The lowest band of an electron near a hard edge in a reversing magnetic field

H = −∂²/∂x² + (−i∂/∂y − A(x))² acts in the continuum half-plane, with ψ = 0 at x = 0. The field B = A′ is 0.5 for 0 < x < 1, −2 for 1 < x < 2 and 1 for x > 2, and A(0) = 0. Enclose E, the bottom of the spectrum.

Bounds are rounded outwards (lower ones down, upper ones up), and the least values of G and the parabolas' minima are rounded down. Gaps come from the printed numbers.

Here A = ½x, −2x + 2.5 and x − 3.5 in turn. For ψ = e^(iky)f(x), the potential for f is (A − k)², with lowest level E(k). The commutator of the two velocities gives H ≥ −B ≥ −1. Keeping some kinetic energy, H ≥ −0.91∂²/∂x² + 0.3B, a potential with steps 0.15, −0.6 and 0.3 whose spectrum starts above 0.264.

From above, take f = 5x − x² on 0 < x < 5, and 0 elsewhere.
x | ∫f² | ∫f′² | ∫Af² | ∫A²f²
0 to 1 | 181/30 | 49/3 | 53/24 | 73/84
1 to 2 | 811/30 | 13/3 | −203/12 | 3197/168
2 to 5 | 711/10 | 21 | −351/10 | 13203/280
The best k is ⟨A⟩ ≈ −0.47816, with energy 0.4000 + 0.6437 − 0.2286, so E ≤ 0.816.

At k = −0.6, for any continuous F, expanding ∫(f′ + Ff)² ≥ 0 bounds E(k) by the least of G = F′ − F² + (A + 0.6)².
x | F | G | least
0 to 0.25 | −2 + 4.16x | 0.52 + 17.24x − 17.0556x² | 0.520
0.25 to 0.5 | −1.19 + 0.92x | −0.1361 + 2.7896x − 0.5964x² | 0.524
0.5 to 0.75 | −0.89 + 0.32x | −0.1121 + 1.1696x + 0.1476x² | 0.509
0.75 to 1 | −0.65 | −0.0625 + 0.6x + 0.25x² | 0.528
1 to 1.25 | −1.09 + 0.44x | 8.8619 − 11.4408x + 3.8064x² | 0.508
1.25 to 1.5 | −1.34 + 0.64x | 8.4544 − 10.6848x + 3.5904x² | 0.505
1.5 to 1.75 | −1.34 + 0.64x | 8.4544 − 10.6848x + 3.5904x² | 0.505
1.75 to 2 | −0.92 + 0.4x | 9.1636 − 11.664x + 3.84x² | 0.511
2 to 2.25 | −0.28 + 0.08x | 8.4116 − 5.7552x + 0.9936x² | 0.492
2.25 to 2.5 | −0.91 + 0.36x | 7.9419 − 5.1448x + 0.8704x² | 0.519
2.5 to 2.75 | −1.21 + 0.48x | 7.4259 − 4.6384x + 0.7696x² | 0.490
2.75 to 3 | −1.43 + 0.56x | 6.9251 − 4.1984x + 0.6864x² | 0.507
3 to 3.25 | −1.43 + 0.56x | 6.9251 − 4.1984x + 0.6864x² | 0.505
3.25 to 3.5 | −1.3 + 0.52x | 7.24 − 4.448x + 0.7296x² | 0.490
3.5 to 3.75 | −1.02 + 0.44x | 7.8096 − 4.9024x + 0.8064x² | 0.529
3.75 to 4 | −0.12 + 0.2x | 8.5956 − 5.752x + 0.96x² | 0.525
above 4 | −3.32 + x | −1.6124 + 0.84x | 1.747
So E(−0.6) ≥ 0.490, against an uncertified estimate of 0.746.

Outside −4 ≤ k ≤ 3, |A − k| ≥ 2.5 for 0 ≤ x ≤ 2. Any zero of A − k then has 2.5 magnetic lengths of uniform field on each side. Cut out with Neumann ends, that oscillator starts above 0.98|B|, and the potential is higher everywhere else, so E(k) ≥ 0.98. In between, E(k) − k² is a minimum of functions linear in k, so it's concave and lies above its chords. Fine step potentials bound E(k) at each node:
k | E(k) ≥ | parabola below E back to the last node (rounded) | its minimum
−4 | 10.251 | – | –
−1 | 0.859 | k² + 1.8693k + 1.7283 | 0.859 at −1
−0.6 | 0.745 | k² + 1.3150k + 1.1740 | 0.741 at −0.66
−0.5 | 0.748 | k² + 1.1300k + 1.0630 | 0.743 at −0.57
−0.4 | 0.760 | k² + 1.0200k + 1.0080 | 0.748 at −0.5
0 | 0.873 | k² + 0.6825k + 0.8730 | 0.756 at −0.34
0.7 | 0.993 | k² − 0.5286k + 0.8730 | 0.803 at 0.26
1.5 | 0.999 | k² − 2.19250k + 2.03775 | 0.835 at 1.10
2.2 | 0.999 | k² − 3.7000k + 4.2990 | 0.876 at 1.85
3 | 0.999 | k² − 5.2000k + 7.5990 | 0.839 at 2.60
The weakest stretch, −1 to −0.6, gives E ≥ 0.741.

Finite elements at k = −0.572 give E ≤ 0.74531. Adding nodes where the bound is weakest, with each E(k) bounded to five places:
nodes | weakest k | lower | gap/max abs(B) | seconds
2 | 0.16 | −7.1 | 3.9 | 0.4
4 | −0.83 | 0.18 | 0.28 | 0.7
7 | −0.51 | 0.61 | 0.068 | 1
11 | −0.56 | 0.7442 | 5.6e-4 | 2
13 | −0.57 | 0.74518 | 6.5e-5 | 2
With 13 nodes, the parabolas stay above the unrounded upper bound outside [−0.6, −0.5], so any minimizing k lies there.

At k = −0.572, ⟨x⟩ ≈ 2.50, ⟨(A − k)²⟩ ≈ 0.359 and E″ ≈ 1.1, and the regions hold 0.03793, 0.25054 and 0.71153 of the state (uncertified). The band dips at least 0.254 below the bulk Landau level 1.